A two-dimensional donor in a disc with a magnetic field: local-energy bounds

In effective atomic units, H = ½(−i∇ + A)² − 2/r acts in the 2D continuum region r < 4, with ψ = 0 at r = 4. The vector potential A_φ = 0.05r describes a uniform field B = 0.1. States go as e^(imφ). Bound E, the lowest level with m = −1, from both sides. Levels are counted within that sector.

Bounds, including intermediate ones, are rounded outwards (lower ones down, upper ones up). Gaps and shortfalls come from the printed numbers.

Here ½(m/r + A_φ)² = 0.5/r² − 0.05 + 0.00125r². The terms −0.05 + 0.00125r² are at least −0.05. Removing the wall at r = 4 lowers every level, to the Coulomb level n = 1 + 1/2 = 3/2, so E ≥ −2²/(2·1.5²) − 0.05 ≥ −0.9389. The tangent 2/r ≤ (1/2)/r² + 2 turns the empty cavity's Bessel order 1 into 0. That function's first positive zero exceeds 2.404, so E ≥ 2.404²/32 − 2 − 0.05 ≥ −1.870.

Put r = 4x and write the radial function as r f(x). On 0 < x < 1,
  Hf = [−25x f″ − 75f′ − (400 + 40x − 16x³)f]/(800x).
The boundary condition is f(1) = 0. If f > 0 inside, E lies between the extremes of the local energy e = Hf/f (Barta). For e to stay finite, f needs f′(0) = −(16/3)f(0) (the cusp) and f″(1) = −3f′(1).

For f = a₀ + a₁x + a₂x² + a₃x³ that means 16a₀ + 3a₁ = 0, a₀ + a₁ + a₂ + a₃ = 0 and 3a₁ + 8a₂ + 15a₃ = 0, so f = 3 − 16x + 21x² − 8x³ = (1 − x)(3 − 13x + 8x²). It has a zero between 0 and 1/2, since f(1/2) = −3/4, and gives no bound.

Degree 7 allows:
  f = (1 − x)(57 − 247x + 534x² − 698x³ + 558x⁴ − 250x⁵ + 48x⁶) = 57 − 304x + 781x² − 1232x³ + 1256x⁴ − 808x⁵ + 298x⁶ − 48x⁷,
  f′ = −304 + 1562x − 3696x² + 5024x³ − 4040x⁴ + 1788x⁵ − 336x⁶,
  f″ = 1562 − 7392x + 15072x² − 16160x³ + 8940x⁴ − 2016x⁵,
  800x·Hf = −36880x + 161760x² − 291128x³ + 249016x⁴ − 72144x⁵ − 30992x⁶ + 27376x⁷ − 11008x⁸ + 4768x⁹ − 768x¹⁰,
  e = (−4610 + 15610x − 20781x² + 10346x³ + 1328x⁴ − 2546x⁵ + 876x⁶ − 500x⁷ + 96x⁸)/(5700 − 24700x + 53400x² − 69800x³ + 55800x⁴ − 25000x⁵ + 4800x⁶).
Expand both polynomials in x^j(1 − x)^(8 − j):
j | numerator | denominator | ratio
0 | −4610 | 5700 | −0.809
1 | −21270 | 20900 | −1.018
2 | −40591 | 40100 | −1.012
3 | −44690 | 51100 | −0.875
4 | −35007 | 42300 | −0.828
5 | −21204 | 22900 | −0.926
6 | −8319 | 8500 | −0.979
7 | −1640 | 1900 | −0.863
8 | −181 | 200 | −0.905
The denominators are positive, so f has no other zero and e is a weighted mean of the ratios. Rows 1 and 0, rounded outwards, prove −1.018 ≤ E ≤ −0.808. Subdivision sharpens that to −0.943 ≤ E ≤ −0.808, with e least near x = 0.32.

Degree 9 does better:
  f = (1 − x)(174 − 754x + 1704x² − 2588x³ + 2861x⁴ − 2300x⁵ + 1272x⁶ − 429x⁷ + 66x⁸) = 174 − 928x + 2458x² − 4292x³ + 5449x⁴ − 5161x⁵ + 3572x⁶ − 1701x⁷ + 495x⁸ − 66x⁹,
  f′ = −928 + 4916x − 12876x² + 21796x³ − 25805x⁴ + 21432x⁵ − 11907x⁶ + 3960x⁷ − 594x⁸,
  f″ = 4916 − 25752x + 65388x² − 103220x³ + 107160x⁴ − 71442x⁵ + 27720x⁶ − 4752x⁷,
  800x·Hf = −127360x + 663420x² − 1648136x³ + 2493107x⁴ − 2400632x⁵ + 1388043x⁶ − 365296x⁷ − 49186x⁸ + 63752x⁹ − 24576x¹⁰ + 7920x¹¹ − 1056x¹²,
  e = (−127360 + 536060x − 1112076x² + 1381031x³ − 1019601x⁴ + 368442x⁵ + 3146x⁶ − 46040x⁷ + 17712x⁸ − 6864x⁹ + 1056x¹⁰)/(139200 − 603200x + 1363200x² − 2070400x³ + 2288800x⁴ − 1840000x⁵ + 1017600x⁶ − 343200x⁷ + 52800x⁸).
Expand both polynomials in x^j(1 − x)^(10 − j):
j | numerator | denominator | ratio
0 | −127360 | 139200 | −0.9149
1 | −737540 | 788800 | −0.9350
2 | −2018736 | 2198400 | −0.9183
3 | −3500617 | 3824000 | −0.9154
4 | −4207072 | 4528800 | −0.9290
5 | −3574929 | 3828800 | −0.9337
6 | −2159934 | 2338400 | −0.9237
7 | −935387 | 1013600 | −0.9228
8 | −280644 | 300800 | −0.9330
9 | −50823 | 55200 | −0.9207
10 | −4494 | 4800 | −0.9363
Rows 10 and 0 prove −0.9363 ≤ E ≤ −0.9149.

The next level in the sector is Δ ≈ 1.03 higher. Polynomials fitted to flatten e about a numerical solution's energy, checked exactly, give:
degree | lower | upper | gap/Δ | seconds
5 | −1.4 | −0.3 | 1.1 | 0.008
7 | −0.948 | −0.892 | 0.054 | 0.01
9 | −0.9249 | −0.9230 | 0.0018 | 0.01
11 | −0.923969 | −0.923933 | 3.5e-5 | 0.02
14 | −0.923950886 | −0.923950836 | 4.9e-8 | 0.02

At E ≈ −0.9240 the eigenfunction's series begins 1 − 5.33x + 14.2x² − 25.1x³ + 33.2x⁴ − 35.3x⁵, and f/174 begins 1 − 5.33x + 14.1x² − 24.7x³ + 31.3x⁴ − 29.7x⁵. The printed f of degree 9 has ⟨r⟩ ≈ 1.407, against 1.408 for the eigenfunction (both uncertified). Its bounds are 0.021 Δ apart, while its mean energy is only 1.3e-6 Δ above E (from unrounded values). The comparison bounds fall short of the best upper bound by 0.015 Δ (free atom) and 0.92 Δ (inverse-square tangent).

Local-energy bounds on the same level with ∂ψ/∂r = −σψ at r = 4:
σ | lower | upper
0 | −0.9507 | −0.9506
0.2 | −0.9456 | −0.9455
2 | −0.9318 | −0.9317
∞ (ψ = 0) | −0.9240 | −0.9239